Raising a lower bound with T1 and T2 operators, a few at a time: 4 electrons in 4 orbitals of the triplet [CH2]N[NH] with its C–N2 bond stretched to 1.95 Å, with one electron added

The triplet CH₄N₂ (SMILES [CH2]N[NH], with its heavy atoms numbered from the left), with its C–N2 bond stretched from 1.40 to 1.95 Å. Bond lengths in Å: N2–N3 1.34. We keep 4 electrons in 4 localized ROHF/def2-SVP orbitals of the triplet, and freeze the other 20. Filled in the mean field: 1 = σ(C–N2). Half filled: 2 = p(C), 3 = π*(N2–N3). Empty: 4 = σ*(C–N2).

Let a_p and b_p remove an up and a down electron from orbital p, and E_pq = a_p†a_q + b_p†b_q. Then H = Σ h_pq E_pq + ½ Σ (pq|rs) (E_pq E_rs − δ_qr E_ps) is defined by these rounded integrals, with h_pq = h_qp and (pq|rs) = (qp|rs) = (rs|pq). Any others are set to zero. That can drop small repulsion integrals, apart from their mean field, which we add to h. With that and the rounding, this H is only a model of the active space. Energies are in millihartree.
h11 = −1801, h22 = −1357, h33 = −1197, h44 = −1375, h13 = 23, h14 = 27, h23 = 8, h24 = −33, h34 = 64
(11|11) = 556, (11|22) = 373, (11|33) = 324, (11|44) = 530, (22|22) = 572, (22|33) = 204, (22|44) = 430, (33|33) = 564, (33|44) = 312, (44|44) = 556
(12|12) = 18, (13|13) = 22, (14|14) = 160, (23|23) = 2, (24|24) = 26, (34|34) = 21
(11|12) = −10, (11|13) = −34, (11|14) = −60, (11|23) = −4, (11|24) = 18, (11|34) = −19, (22|12) = 21, (22|13) = −40, (22|14) = 106, (22|23) = −2, (22|24) = −5, (22|34) = −47, (33|12) = −11, (33|13) = 51, (33|14) = −60, (33|23) = 4, (33|24) = 13, (33|34) = 48, (44|12) = −6, (44|13) = −37, (44|14) = −18, (44|23) = −3, (44|24) = 9, (44|34) = −29
(12|14) = 15, (12|23) = −4, (12|24) = 16, (12|34) = −2, (13|14) = −15, (13|24) = 2, (13|34) = 11, (14|23) = 4, (14|24) = −15, (14|34) = −30, (23|24) = −6, (24|34) = 2

Here we add one electron, and keep the same orbitals and geometry.

E₀ is the lowest energy of this finite-basis H for 5 electrons with total spin 1/2. ⟨H⟩ is linear in the moments γ_pq = ⟨E_pq⟩ and Γ(pq|rs) = ⟨E_pq E_rs⟩ − δ_qr γ_ps, the spin-free one- and two-electron reduced density matrices (RDMs). As H is real, we can take the state to be real, with γ_pq = γ_qp and Γ(pq|rs) = Γ(rs|pq) = Γ(qp|sr). Minimizing ⟨H⟩ over all values of the moments that meet a chosen set of necessary conditions is a semidefinite program, and gives a lower bound (the variational 2-RDM method, or bootstrap).

Our operators are the excitations E_pq, the triplet excitations M_pq = √6 b_p†a_q, the singlet pairs S_pq = b_q a_p + b_p a_q, the triplet pairs T_pq = √6 a_q a_p, the hole pairs S† and T†, and c_p = √2 a_p and c†. The square roots only clear fractions. Averaging a state over all directions of its spin leaves γ and Γ unchanged, so we always do so, for trial states too. Then γ and Γ determine the averages of our operators' products, through ⟨a_p†a_q⟩ = γ_pq/2, ⟨a_p†b_r†b_s a_q⟩ = [2Γ(pq|rs) + Γ(ps|rq)]/6 and ⟨a_p†a_r†a_s a_q⟩ = [Γ(pq|rs) − Γ(ps|rq)]/6, and the same with a and b exchanged.

The N-representability conditions that we impose are:
- Sum rules, two for the number of electrons and one for the total spin: Σ γ_pp = 5, Σ_r Γ(pq|rr) = 4γ_pq and Σ Γ(pq|qp) = −4.
- The square O†O has ⟨O†O⟩ ≥ 0 for every real combination O of the operators in a chosen basis, so that their moment matrix ⟨A†B⟩ is positive semidefinite. It has a block for each type of operator, and the constant 1 counts as type E. Complete blocks give the P (S, T), Q (S†, T†) and G (E, M) conditions.

For a cubic operator O, the three-body terms cancel in the anticommutator {O†, O} = O†O + OO†, which we take as its square. So ⟨{O†, O}⟩ ≥ 0 is one more condition on the same moments (Erdahl). Cubic operators in the basis get blocks of their own, with entries ⟨{A†, B}⟩. The blocks Ec and Ma hold the products E_pq c_r (spin 1/2) and M_pq a_r (spin 3/2), and if complete they give the T2 condition. Sc and Ta hold S_pq c_r (spin 1/2) and T_pq a_r (spin 3/2), and give T1. Not all are independent, as S_pq c_r + S_qr c_p + S_rp c_q = 0. As in the T2′ condition, block Ec can also take linear operators L′ and L″, through ⟨(O + L′)†(O + L′) + (O + L″)(O + L″)†⟩ ≥ 0. We still write this as ⟨{O†, O}⟩, counting L′ and L″ among O's terms and marking them, as in c1′ and c1″.

This H is small enough to diagonalize, so we do that first. To make a trial state, we take the main kets of the exact lowest state, and optimize and round their amplitudes. This trial state, which we don't normalize, gives an upper bound. In its kets, pq creates the singlet pair a_p†b_q† + a_q†b_p†, pp creates a_p†b_p†, and a lone p creates a_p†.
ψ = 200|11 22 3⟩ − 24|14 22 3⟩ − 23|22 44 3⟩ + 18|11 22 4⟩ − 18|22 33 1⟩ − 11|11 44 3⟩ − 6|11 33 4⟩ + 4|11 33 2⟩ − 4|22 44 1⟩ − 3|12 44 3⟩ + 2|33 44 1⟩ − |12 33 4⟩
Its energy is U ≈ −3948.937, and its correlation energy, counted from the determinant of its most occupied natural orbitals, is 21. The orbitals hold 1.94, 1.99, 1.00 and 0.07 electrons. By the gap we mean U minus the lower bound, and by a gain or loss a rise or fall of the lower bound. We also use E₀ to judge our progress and decide when to stop.

We start with every linear and quadratic operator in the basis. The bound is then −3952.59.

At each step we look for single operators or small groups that would rule out the current minimizer, and shortlist them, mainly by cheap estimates that use ψ. We try each candidate by solving again, and keep the one that raises the bound most per operator. Those that we show or work through are picked afterwards: the winner, and a sample that favours large gains and violations. Choices are made before rounding, and ties or very near ties are broken arbitrarily. Gains, losses and computed bounds follow from the rounded gaps, so a very small gain or loss shows as zero. Moments, matrix entries, weights and other diagnostics are each rounded from unrounded values, so they can disagree in the last digits, or show as zero when small. Numbers are computed in floating point unless they are called proved. Proved bounds are rounded outwards, and the windows between them come from the printed numbers, as do percentages. By the minimizer we mean the optimal moments, taken near their analytic centre if they aren't unique.

The dual solution is a certificate: it writes ⟨H⟩ as the bound plus nonnegative terms, such as weighted squares. A term's slack is its value in ψ, so the slacks add up to the gap and show where the bound, or ψ, falls short. In a tight certificate, an operator's square can therefore have a large weight only if the operator nearly annihilates ψ. A certificate's split into squares isn't unique, so squares that we quote in different places can come from different splits.

Step 1. The gap is 3.65. We try 24 candidates, and show 5.
Terms with most slack, taking at most one from each block: the square of E14 − 0.66 E33 − 0.28 E11 + 1.51 + … with weight 207 has 2.2.
Gains from some candidates: M13a4, M33a4, M41a4 and M43a4 → 0.17; S11c2 and S24c1 → 0.01; S11c4, S22c1, S22c3 and S22c4 → 0.30; S11c4, S22c1 and S22c4 → 0.14; S14c2 and S24c1 → 0.00.
A larger group can help where its members can't. So when progress is slow, we may also add many of a block's operators at once, and repeatedly drop those that the certificate needs least. Of the groups along the way that are small enough for one step (never over 14) and keep over 15% of the gain that the pruning starts with, we take the one that gains most per operator. Blocks that are hardly violated or lack fewer than four operators are left out. A dash means that the operators added gain too little to be worth pruning, or that pruning left no such group. In block Ec the pruning starts from only 64 of the missing operators.
block | lowest eigenvalue if complete | missing operators | gain from all | group left by pruning | its gain | per operator
Ec | −0.10 | 72 | 3.57 | E12c2, E13c4, E14c1, E14c4, E21c2, E22c4, E32c2, E41c1, E41c3, E41c4, E42c2, E43c1, E43c4, E44c4 | 0.95 | 0.068
Ma | −0.034 | 24 | 1.01 | M11a3, M11a4, M12a4, M13a4, M21a2, M22a4, M31a3, M31a4, M41a2, M41a3, M41a4, M42a3, M42a4, M43a4 | 0.55 | 0.039
Sc | −0.062 | 24 | 2.18 | S11c4, S14c3, S22c1, S22c4, S33c1, S44c3 | 0.67 | 0.11
Ta | −0.00036 | 4 | 0.00 | – | – | –
We keep S11c4, S14c3, S22c1, S22c4, S33c1 and S44c3.

In tables, O combines the new operators, and perhaps some already in the basis, so that its square has a negative average at the minimizer.

Steps 2 and 3, showing only what we keep:
step | gap | add | O | ⟨{O†, O}⟩ | in ψ | gain
2 | 2.984 | S22c3 | S11c4 − S22c4 + 0.6 S14c3 − 0.1 S22c1 + 0.1 S22c3 − 0.1 S44c3 | −0.014 | 0.055 | 0.170
3 | 2.814 | S13c4 | S14c3 + 0.9 S13c4 − 0.5 S33c1 − 0.1 S44c3 | −0.014 | 0.0064 | 0.184

Step 4. The gap is 2.630. We try 23 candidates, and show 6.
Gains from some candidates: S11c2, S13c2 and S44c2 → 0.159; S12c4 → 0.033; S14c2 and S44c2 → 0.130; S23c4 → 0.025; S33c4 → 0.025; S44c1 → 0.080.
We again add many operators at once and prune them. In block Ec the pruning starts from only 64 of the missing operators.
block | lowest eigenvalue if complete | missing operators | gain from all | group left by pruning | its gain | per operator
Ec | −0.077 | 72 | 2.550 | E14c1, E14c3, E22c1, E22c4, E24c1, E24c3, E24c4, E33c1, E34c1, E41c1, E41c4, E42c1, E43c1, E44c4 | 0.996 | 0.071
Ma | −0.027 | 24 | 0.661 | M11a3, M11a4, M12a4, M13a4, M21a2, M31a3, M31a4, M32a4, M41a2, M41a3, M41a4, M42a3, M42a4, M43a4 | 0.366 | 0.026
Sc | −0.045 | 16 | 1.162 | S11c2, S12c4, S13c2, S23c1, S24c1, S34c2, S44c1, S44c2 | 0.982 | 0.123
We keep S11c2, S12c4, S13c2, S23c1, S24c1, S34c2, S44c1 and S44c2.

Steps 5 to 7, showing only what we keep:
step | gap | add | O | ⟨{O†, O}⟩ | in ψ | gain
5 | 1.648 | S23c4 | S24c1 + 0.3 S23c4 + 0.2 S34c2 − 0.06 S11c2 − 0.04 S23c1 + 0.03 S13c2 | −0.00085 | 0.0011 | 0.081
6 | 1.567 | S11c3 | (no short one found with round coefficients and a sizeable violation) | – | – | 0.057
7 | 1.510 | S33c4 | (no short one found with round coefficients and a sizeable violation) | – | – | 0.033

Step 8. The gap is 1.477. We try 5 candidates, and show 1.
Terms with most slack: the square of E14 − 0.49 E33 − 0.29 E44 + 1.13 + … with weight 235 has 0.76; the square of S14c3 + 0.76 S11c4 − 0.63 S22c4 + 0.23 S34c2 + … with weight 18 has 0.31.
Gains from some candidates: S33c2 → 0.009.
We again add many operators at once and prune them. In block Ec the pruning starts from only 64 of the missing operators.
block | lowest eigenvalue if complete | missing operators | gain from all | group left by pruning | its gain | per operator
Ec | −0.042 | 72 | 1.398 | E11c4, E12c2, E13c4, E14c4, E21c2, E22c4, E32c2, E34c4, E41c1, E41c4, E42c2, E43c4, E44c1, E44c4 | 0.310 | 0.022
Ma | −0.0074 | 24 | 0.187 | M11a3, M11a4, M13a4, M21a2, M31a3, M31a4, M33a4, M41a2, M41a3, M43a4 | 0.131 | 0.013
Sc | −0.00063 | 5 | 0.009 | – | – | –
We keep E11c4, E12c2, E13c4, E14c4, E21c2, E22c4, E32c2, E34c4, E41c1, E41c4, E42c2, E43c4, E44c1 and E44c4.

Steps 9 and 10, showing only what we keep:
step | gap | add | O | ⟨{O†, O}⟩ | in ψ | gain
9 | 1.167 | c1′ | (no short one found with round coefficients and a sizeable violation) | – | – | 0.128
10 | 1.039 | E33c3, c1″ | (no short one found with round coefficients and a sizeable violation) | – | – | 0.213

If a square averages to −v at the minimizer, forcing it up to zero should raise the bound by about kv²/2, where k is its stiffness. A new operator often gains more than that, since it allows other squares too. One extra solve gives the stiffness of every square: 1/k = gᵀ(∇²Φ)⁻¹g, where g is the gradient of that average with respect to the independent moments, and Φ = −μ Σ log det is the interior-point solver's barrier, summed over the blocks and scalar inequalities, at the central path's point with μ = gap/200.

Step 11. The gap is 0.826. We try 51 candidates, and show 7.
add | lowest eigenvector of the enlarged matrix | eigenvalue −v | eigenvector's square in ψ | k | kv²/2 | gain
E12c1 | 0.8 c1″ − 0.4 E22c4 + 0.3 E11c4 − 0.008 E12c1 + … | −0.00012 | 0.0023 | 1800000 | 0.013 | 0.012
E24c1 | 0.7 c1″ − 0.4 E22c4 + 0.4 E11c4 + 0.1 E24c1 + … | −0.0013 | 0.0024 | 64000 | 0.054 | 0.083
E24c4 | 0.7 c1″ − 0.4 E22c4 + 0.3 E11c4 + 0.03 E24c4 + … | −0.0015 | 0.0023 | 110000 | 0.12 | 0.131
E41c3 | 0.7 c1″ − 0.4 E22c4 + 0.4 E11c4 + 0.02 E41c3 + … | −0.00034 | 0.0026 | 380000 | 0.022 | 0.026
E44c3 | 0.8 c1″ − 0.4 E22c4 + 0.3 E11c4 − 0.04 E44c3 + … | −0.00016 | 0.0023 | 470000 | 0.006 | 0.012
c2″ | 0.8 c1″ − 0.4 E22c4 + 0.3 E11c4 + 0.2 c2″ + … | −0.00070 | 0.0020 | 95000 | 0.023 | 0.046
S33c2 | 0.5 S24c1 − 0.4 S44c1 + 0.3 S11c4 + 0.08 S33c2 + … | −0.00025 | 0.0025 | 44000 | 0.001 | 0.005
We keep E24c4, which takes two electrons from σ*(C–N2) and puts one into p(C).

Step 12. The gap is 0.695. We try 51 candidates, and show 6.
Slack in each block or other part of the certificate, leaving out any that rounds to zero: E 0.13, M 0.05, S† 0.08, T† 0.02, Ec 0.20, Sc 0.22.
Terms with most slack: the square of c1″ − 0.41 E22c4 + 0.33 E11c4 − 0.24 E14c4 + … with weight 96 has 0.20; the square of E14 − 0.42 E33 − 0.18 E44 + 0.6 + … with weight 137 has 0.13; the square of S13c4 − 0.33 S11c4 + 0.23 S14c3 − 0.23 S33c1 + … with weight 17 has 0.10.
add | eigenvector | −v | in ψ | k | kv²/2 | gain
E11c3, E13c1 | 0.6 c1″ + 0.4 E13c1 − 0.4 E22c4 + 0.3 E11c4 + … | −0.0018 | 0.0032 | 15000 | 0.024 | 0.082
E22c1 | 0.8 c1″ − 0.4 E22c4 + 0.3 E11c4 + 0.08 E22c1 + … | −0.00013 | 0.0017 | 730000 | 0.006 | 0.012
E23c4 | 0.8 c1″ − 0.4 E22c4 + 0.3 E11c4 + 0.017 E23c4 + … | −0.00024 | 0.0018 | 110000 | 0.003 | 0.013
E24c2 | 0.8 c1″ − 0.4 E22c4 + 0.3 E11c4 − 0.2 E24c2 + … | −0.00095 | 0.0013 | 76000 | 0.034 | 0.069
c4′ | 0.8 c1″ − 0.3 E22c4 + 0.3 E11c4 + 0.2 c4′ + … | −0.00027 | 0.0011 | 1000000 | 0.036 | 0.038
S33c2 | 0.5 S24c1 + 0.4 S11c4 − 0.4 S44c1 + 0.1 S33c2 + … | −0.00032 | 0.0027 | 32000 | 0.002 | 0.005
We keep E24c2, which takes two electrons from p(C) and σ*(C–N2) and puts one into p(C).

Step 13. The gap is 0.626. We try 50 candidates, and show 7.
add | eigenvector | −v | in ψ | k | kv²/2 | gain
E13c1, E23c2, E31c4 | 0.7 c1″ − 0.4 E22c4 + 0.3 E11c4 − 0.2 E14c4 + … | −0.0016 | 0.0016 | 34000 | 0.044 | 0.133
E31c3 | 0.8 c1″ − 0.4 E22c4 + 0.3 E11c4 − 0.017 E31c3 + … | −0.00040 | 0.0013 | 640000 | 0.051 | 0.049
E31c4 | 0.8 c1″ − 0.4 E22c4 + 0.3 E11c4 − 0.2 E31c4 + … | −0.00080 | 0.0015 | 77000 | 0.025 | 0.068
E33c2 | 0.8 c1″ − 0.4 E22c4 + 0.3 E11c4 + 0.009 E33c2 + … | −0.00017 | 0.0012 | 2300000 | 0.033 | 0.024
E34c1 | 0.8 c1″ − 0.4 E22c4 + 0.2 E11c4 + 0.06 E34c1 + … | −0.00016 | 0.0014 | 310000 | 0.004 | 0.012
c2′ | 0.8 c1″ − 0.4 E22c4 + 0.3 E11c4 + 0.008 c2′ + … | −0.00012 | 0.0012 | 3400000 | 0.024 | 0.017
S33c2 | 0.4 S24c1 + 0.4 S14c3 + 0.4 S11c4 + 0.09 S33c2 + … | −0.00022 | 0.0023 | 42000 | 0.001 | 0.004
We keep E31c4, which takes two electrons from σ(C–N2) and σ*(C–N2) and puts one into π*(N2–N3). Since E31c4 takes an electron from the nearly empty σ*(C–N2), and its adjoint puts an electron into the nearly full σ(C–N2), both nearly annihilate ψ, and its square averages to only 0.064 there. The new certificate has E31c4 in the square of c1″ − 0.41 E22c4 + 0.29 E11c4 + 0.15 E44c1 − 0.11 E31c4 + …, with weight 132, and its cross terms with E31c4 supply 33 of the coefficient 128 of γ34 in ⟨H⟩.

Step 14. The gap is 0.558. We try 50 candidates, and show 6.
add | eigenvector | −v | in ψ | k | kv²/2 | gain
E12c1 | 0.8 c1″ − 0.3 E22c4 + 0.2 E11c4 − 0.007 E12c1 + … | −0.00010 | 0.00092 | 3500000 | 0.018 | 0.017
E14c3 | 0.8 c1″ − 0.4 E22c4 + 0.3 E11c4 + 0.018 E14c3 + … | −0.00041 | 0.0010 | 320000 | 0.027 | 0.048
E31c2 | 0.8 c1″ − 0.4 E22c4 + 0.3 E11c4 + 0.01 E31c2 + … | −0.00011 | 0.0012 | 680000 | 0.004 | 0.012
E34c3 | 0.8 c1″ − 0.3 E22c4 + 0.2 E11c4 − 0.017 E34c3 + … | −0.00040 | 0.0014 | 150000 | 0.012 | 0.029
E43c3 | 0.8 c1″ − 0.4 E22c4 + 0.3 E11c4 + 0.04 E43c3 + … | −0.000042 | 0.0010 | 5800000 | 0.005 | 0.006
S33c2 | 0.4 S24c1 + 0.4 S11c4 + 0.4 S23c4 + 0.1 S33c2 + … | −0.00035 | 0.0045 | 20000 | 0.001 | 0.005
We keep E14c3, which takes two electrons from π*(N2–N3) and σ*(C–N2) and puts one into σ(C–N2).

Step 15. The gap is 0.510. We try 50 candidates, and show 10.
Slack by part: E 0.05, M 0.02, S† 0.07, Ec 0.16, Sc 0.21.
Terms with most slack: the square of c1″ − 0.4 E22c4 + 0.28 E11c4 − 0.22 E14c4 + … with weight 141 has 0.16; the square of S13c4 + 0.72 S14c3 − 0.36 S33c1 − 0.13 S24c1 + … with weight 21 has 0.09; the square of E14 − 0.38 E33 − 0.16 E44 + 0.51 + … with weight 114 has 0.05.
add | eigenvector | −v | in ψ | k | kv²/2 | gain
E11c2 | 0.8 c1″ − 0.3 E22c4 + 0.2 E11c4 + 0.004 E11c2 + … | −0.00013 | 0.00079 | 4000000 | 0.034 | 0.024
E11c3 | 0.9 c1″ − 0.3 E22c4 + 0.2 E11c4 + 0.004 E11c3 + … | −0.000048 | 0.00069 | 5200000 | 0.006 | 0.009
E12c4 | 0.8 c1″ − 0.3 E22c4 + 0.2 E11c4 + 0.04 E12c4 + … | −0.00010 | 0.00081 | 1200000 | 0.006 | 0.013
E14c1, E14c2 | 0.8 c1″ + 0.3 E11c4 − 0.3 E22c4 + 0.2 E14c1 + … | −0.00050 | 0.0010 | 250000 | 0.031 | 0.061
E14c2, c4′ | 0.8 c1″ − 0.3 E22c4 + 0.2 E11c4 − 0.2 E14c4 + … | −0.00056 | 0.00071 | 780000 | 0.12 | 0.098
E23c4 | 0.8 c1″ − 0.4 E22c4 + 0.3 E11c4 + 0.01 E23c4 + … | −0.000069 | 0.00090 | 560000 | 0.001 | 0.005
E34c2 | 0.8 c1″ − 0.3 E22c4 + 0.2 E11c4 − 0.04 E34c2 + … | −0.000088 | 0.00095 | 470000 | 0.002 | 0.007
E34c3 | 0.8 c1″ − 0.3 E22c4 + 0.2 E11c4 − 0.02 E34c3 + … | −0.00055 | 0.0014 | 100000 | 0.015 | 0.039
c4′ | 0.8 c1″ − 0.3 E22c4 + 0.2 E11c4 + 0.2 c4′ + … | −0.00033 | 0.00063 | 1200000 | 0.065 | 0.059
S33c2 | 0.4 S24c1 + 0.4 S23c4 + 0.4 S11c4 + 0.1 S33c2 + … | −0.00032 | 0.0047 | 21000 | 0.001 | 0.004
We keep c4′. The new certificate has c4′ in the square of c1″ − 0.39 E22c4 + 0.27 E11c4 + 0.19 c4′ + …, with weight 161.

Step 16. The gap is 0.451. We try 49 candidates, and show 7.
add | eigenvector | −v | in ψ | k | kv²/2 | gain
E13c1, c2′ | 0.8 c1″ + 0.3 c4′ − 0.3 E22c4 + 0.2 E11c4 + … | −0.00026 | 0.00058 | 650000 | 0.022 | 0.044
E14c1 | 0.8 c1″ − 0.3 E22c4 + 0.3 E11c4 + 0.1 E14c1 + … | −0.00010 | 0.00064 | 630000 | 0.003 | 0.009
E14c2 | 0.8 c1″ − 0.3 E22c4 + 0.2 E11c4 − 0.04 E14c2 + … | −0.00023 | 0.00068 | 1600000 | 0.042 | 0.039
E34c3 | 0.8 c1″ − 0.3 E22c4 + 0.2 E11c4 − 0.022 E34c3 + … | −0.00067 | 0.0013 | 79000 | 0.018 | 0.045
c2′ | 0.8 c1″ − 0.3 E22c4 + 0.2 E11c4 + 0.008 c2′ + … | −0.00013 | 0.00060 | 4300000 | 0.036 | 0.025
c3″ | 0.8 c1″ − 0.3 E22c4 + 0.2 E11c4 − 0.04 c3″ + … | −0.000068 | 0.00072 | 1100000 | 0.003 | 0.007
S33c2 | 0.4 S11c4 + 0.4 S23c4 − 0.4 S13c4 + 0.1 S33c2 + … | −0.00034 | 0.0055 | 15000 | 0.001 | 0.002
We keep E34c3, which takes two electrons from π*(N2–N3) and σ*(C–N2) and puts one into π*(N2–N3).

Step 17. The gap is 0.406. We try 50 candidates, and show 8.
add | eigenvector | −v | in ψ | k | kv²/2 | gain
E11c3 | 0.8 c1″ + 0.3 c4′ − 0.3 E22c4 − 0.009 E11c3 + … | −0.000073 | 0.00059 | 820000 | 0.002 | 0.007
E13c1 | 0.8 c1″ − 0.3 E22c4 + 0.3 c4′ + 0.018 E13c1 + … | −0.000071 | 0.00059 | 890000 | 0.002 | 0.007
E14c2 | 0.8 c1″ − 0.3 E22c4 + 0.2 E11c4 − 0.04 E14c2 + … | −0.00022 | 0.00071 | 1700000 | 0.041 | 0.040
E33c4 | 0.8 c1″ − 0.3 E22c4 + 0.2 c4′ + 0.04 E33c4 + … | −0.000032 | 0.00064 | 1600000 | 0.001 | 0.003
E44c2 | 0.8 c1″ − 0.3 E22c4 + 0.2 E11c4 − 0.016 E44c2 + … | −0.000040 | 0.00068 | 4100000 | 0.003 | 0.006
E44c3 | 0.8 c1″ − 0.3 E22c4 + 0.2 E11c4 + 0.05 E44c3 + … | −0.00011 | 0.00060 | 740000 | 0.004 | 0.012
c3′ | 0.8 c1″ − 0.3 E22c4 + 0.2 c4′ − 0.009 c3′ + … | −0.000028 | 0.00058 | 3400000 | 0.001 | 0.004
S33c2 | 0.5 S12c4 − 0.4 S23c4 + 0.4 S13c4 − 0.1 S33c2 + … | −0.00022 | 0.0046 | 18000 | <0.001 | 0.001
We keep E14c2, which takes two electrons from p(C) and σ*(C–N2) and puts one into σ(C–N2).

Step 18. The gap is 0.366. We try 44 candidates, and show 10.
add | eigenvector | −v | in ψ | k | kv²/2 | gain
E13c3 | 0.8 c1″ − 0.4 E22c4 + 0.2 E11c4 + 0.1 E13c3 + … | −0.000059 | 0.00061 | 1100000 | 0.002 | 0.006
E23c4 | 0.7 c1″ − 0.4 E22c4 + 0.3 E11c4 + 0.016 E23c4 + … | −0.00012 | 0.00092 | 110000 | 0.001 | 0.007
E24c3 | 0.8 c1″ − 0.3 E22c4 + 0.3 E11c4 − 0.01 E24c3 + … | −0.000078 | 0.00065 | 440000 | 0.001 | 0.005
E34c2 | 0.8 c1″ − 0.3 E22c4 + 0.2 E11c4 − 0.03 E34c2 + … | −0.000044 | 0.00063 | 760000 | 0.001 | 0.004
E41c2 | 0.8 c1″ − 0.3 E22c4 + 0.2 E11c4 − 0.003 E41c2 + … | −0.000030 | 0.00061 | 7600000 | 0.003 | 0.006
E41c3 | 0.8 c1″ − 0.4 E22c4 + 0.3 E11c4 + 0.018 E41c3 + … | −0.00017 | 0.00075 | 660000 | 0.010 | 0.020
E43c3, E44c3 | 0.5 c1″ + 0.4 E43c4 − 0.4 E22c4 + 0.3 E11c4 + … | −0.00066 | 0.00076 | 43000 | 0.009 | 0.024
E44c3 | 0.8 c1″ − 0.4 E22c4 + 0.2 E11c4 + 0.05 E44c3 + … | −0.00011 | 0.00056 | 830000 | 0.005 | 0.014
c2″ | 0.7 c1″ − 0.4 E22c4 − 0.3 c2″ + 0.3 E11c4 + … | −0.00041 | 0.0015 | 25000 | 0.002 | 0.008
S33c2 | 0.4 S14c3 + 0.4 S24c1 + 0.4 S23c4 + 0.07 S33c2 + … | −0.00010 | 0.0029 | 38000 | <0.001 | 0.001
We keep E41c3, which takes two electrons from σ(C–N2) and π*(N2–N3) and puts one into σ*(C–N2).

Step 19. The gap is 0.346. We try 44 candidates, and show 7.
add | eigenvector | −v | in ψ | k | kv²/2 | gain
E14c1, E22c1, E33c4 | 0.5 c1′ − 0.5 c1″ − 0.4 c4′ − 0.3 E22c1 + … | −0.00058 | 0.0012 | 110000 | 0.019 | 0.045
E22c1 | 0.8 c1″ − 0.4 E22c4 − 0.3 c1′ + 0.09 E22c1 + … | −0.000084 | 0.00077 | 740000 | 0.003 | 0.009
E23c4 | 0.7 c1″ − 0.4 E22c4 + 0.3 E11c4 + 0.015 E23c4 + … | −0.000071 | 0.00083 | 130000 | <0.001 | 0.003
E34c2 | 0.8 c1″ − 0.4 E22c4 + 0.2 E11c4 − 0.04 E34c2 + … | −0.000061 | 0.00064 | 480000 | 0.001 | 0.005
E44c3 | 0.8 c1″ − 0.4 E22c4 + 0.2 E11c4 + 0.06 E44c3 + … | −0.00013 | 0.00058 | 630000 | 0.005 | 0.014
c2″ | 0.7 c1″ − 0.4 E22c4 − 0.3 c2″ + 0.3 E11c4 + … | −0.00024 | 0.0013 | 35000 | 0.001 | 0.004
S33c2 | 0.5 S14c3 + 0.4 S24c1 + 0.4 S23c4 + 0.1 S33c2 + … | −0.00020 | 0.0024 | 29000 | 0.001 | 0.002
We keep E14c1, E22c1 and E33c4.

Step 20. The gap is 0.301. We try 45 candidates, and show 9.
Slack by part: E 0.026, M 0.026, S† 0.029, Ec 0.147, Sc 0.073.
Terms with most slack: the square of c1″ + 0.42 c4′ − 0.37 c1′ − 0.37 E22c4 + … with weight 116 has 0.15; the square of S13c4 + 0.95 S14c3 − 0.48 S33c1 − 0.38 S24c1 + … with weight 16 has 0.030.
add | eigenvector | −v | in ψ | k | kv²/2 | gain
E12c4 | 0.5 c4′ + 0.5 c1″ − 0.4 c1′ − 0.09 E12c4 + … | −0.000094 | 0.00075 | 230000 | 0.001 | 0.004
E13c1, E23c2, E32c4 | 0.5 c1″ − 0.4 c4′ − 0.3 E22c4 − 0.3 c1′ + … | −0.00086 | 0.0015 | 25000 | 0.009 | 0.019
E13c3 | 0.6 c1″ − 0.3 c1′ − 0.3 E22c4 + 0.3 E13c3 + … | −0.00015 | 0.00072 | 430000 | 0.005 | 0.011
E23c1 | 0.5 c1″ − 0.4 c1′ + 0.4 c4′ − 0.1 E23c1 + … | −0.00028 | 0.0014 | 45000 | 0.002 | 0.006
E31c3 | 0.5 c1″ − 0.5 c1′ + 0.4 c4′ − 0.019 E31c3 + … | −0.00024 | 0.00095 | 340000 | 0.010 | 0.022
E34c1 | 0.5 c1″ − 0.5 c1′ + 0.4 c4′ − 0.07 E34c1 + … | −0.000053 | 0.0010 | 290000 | <0.001 | 0.001
E34c2 | 0.7 c1″ − 0.3 c1′ + 0.3 c4′ − 0.04 E34c2 + … | −0.000046 | 0.00081 | 830000 | 0.001 | 0.003
E44c3 | 0.5 c1″ − 0.4 c1′ + 0.4 c4′ + 0.1 E44c3 + … | −0.00030 | 0.00080 | 410000 | 0.018 | 0.034
S33c2 | 0.5 S14c3 + 0.5 S24c1 + 0.4 S13c4 + 0.09 S33c2 + … | −0.000090 | 0.00074 | 120000 | <0.001 | 0.001
We keep E44c3, which takes two electrons from π*(N2–N3) and σ*(C–N2) and puts one into σ*(C–N2).

Step 21. The gap is 0.267. We try 38 candidates.
As a check, we then solve for each operator not yet in block Ec, with these gains: E11c1 → 0.000; E11c2 → 0.000; E11c3 → 0.000; E12c1 → 0.001; E12c3 → 0.000; E12c4 → 0.002; E13c1 → 0.001; E13c2 → 0.000; E13c3 → 0.008; E21c1 → 0.000; E21c3 → 0.000; E21c4 → 0.001; E22c2 → 0.000; E22c3 → 0.001; E23c1 → 0.003; E23c2 → 0.000; E23c3 → 0.001; E23c4 → 0.001; E24c1 → 0.000; E24c3 → 0.002; E31c1 → 0.001; E31c2 → 0.004; E31c3 → 0.021; E32c1 → 0.005; E32c3 → 0.011; E32c4 → 0.001; E33c1 → 0.000; E33c2 → 0.000; E34c1 → 0.002; E34c2 → 0.002; E41c2 → 0.001; E42c1 → 0.008; E42c3 → 0.010; E42c4 → 0.003; E43c1 → 0.005; E43c2 → 0.000; E43c3 → 0.022; E44c2 → 0.003; c2′ → 0.000; c3′ → 0.000; c2″ → 0.004; c3″ → 0.000; c4″ → 0.000.
The best of these is also the best of our candidates. We keep E43c3, which takes two electrons from π*(N2–N3) and puts one into σ*(C–N2).

At step 6 we also tried adding many operators at once and pruning them, but got no better small group. With 49 operators added, the bound is −3949.182 and the gap is 0.245. We stop here, because little is left to gain in this way.

To judge what completing one block would gain, we can add up kv²/2 over the negative eigenvectors that it would have at the last minimizer:
block | lowest eigenvalue | Σ kv²/2 | gain
Ec | −0.0041 | 0.16 | 0.166
Ma | −0.0056 | 0.035 | 0.038
Sc | −0.00053 | 0.001 | 0.002
Ta | 0.0009 | 0 | 0.000
Completing every cubic block would leave a gap of 0.079.

The sum-of-squares certificate for the conditions that we chose, rounded to rational numbers and verified in exact arithmetic, proves E₀ ≥ −3949.182. These are some of its main squares:
weight | operator | slack
114 | E14 − 0.3 E33 − 0.17 E44 + 0.41 + … | 0.029
76 | c1″ + 0.57 c4′ − 0.52 c1′ + 0.47 E43c4 + … | 0.119
23 | S44c1 − 0.41 S33c4 − 0.24 S12c4 + 0.23 S14c3 + … | 0.015
18 | S24c1 + 0.25 S23c4 + 0.23 S34c2 + 0.13 S11c4 + … | 0.006
4.9 | S14c3 − 0.67 S33c1 + 0.63 S11c4 + 0.52 S13c4 + … | 0.019
2.0 | S13c4 + 0.76 S12c4 − 0.59 S11c4 − 0.45 S23c4 + … | 0.018
To see why E14 and the constant go together, note that E14|14 22 3⟩ = 2 |11 22 3⟩. These kets have amplitudes −24 and 200 in ψ, so they cancel in E14 + 0.24. Its square averages to 0.043 in ψ, against 0.080 for E14 alone.
Since S13c4 takes an electron from the nearly empty σ*(C–N2), and its adjoint puts an electron into the nearly full σ(C–N2), both nearly annihilate ψ, and its square averages to only 0.035 there.

With the trial state, we have proved −3949.182 ≤ E₀ ≤ −3948.937, a window of 0.245, or 1.2% of ψ's correlation energy. Our earlier diagonalization gave E₀ ≈ −3949.012, so the lower bound is off by 0.170 and the upper by 0.075.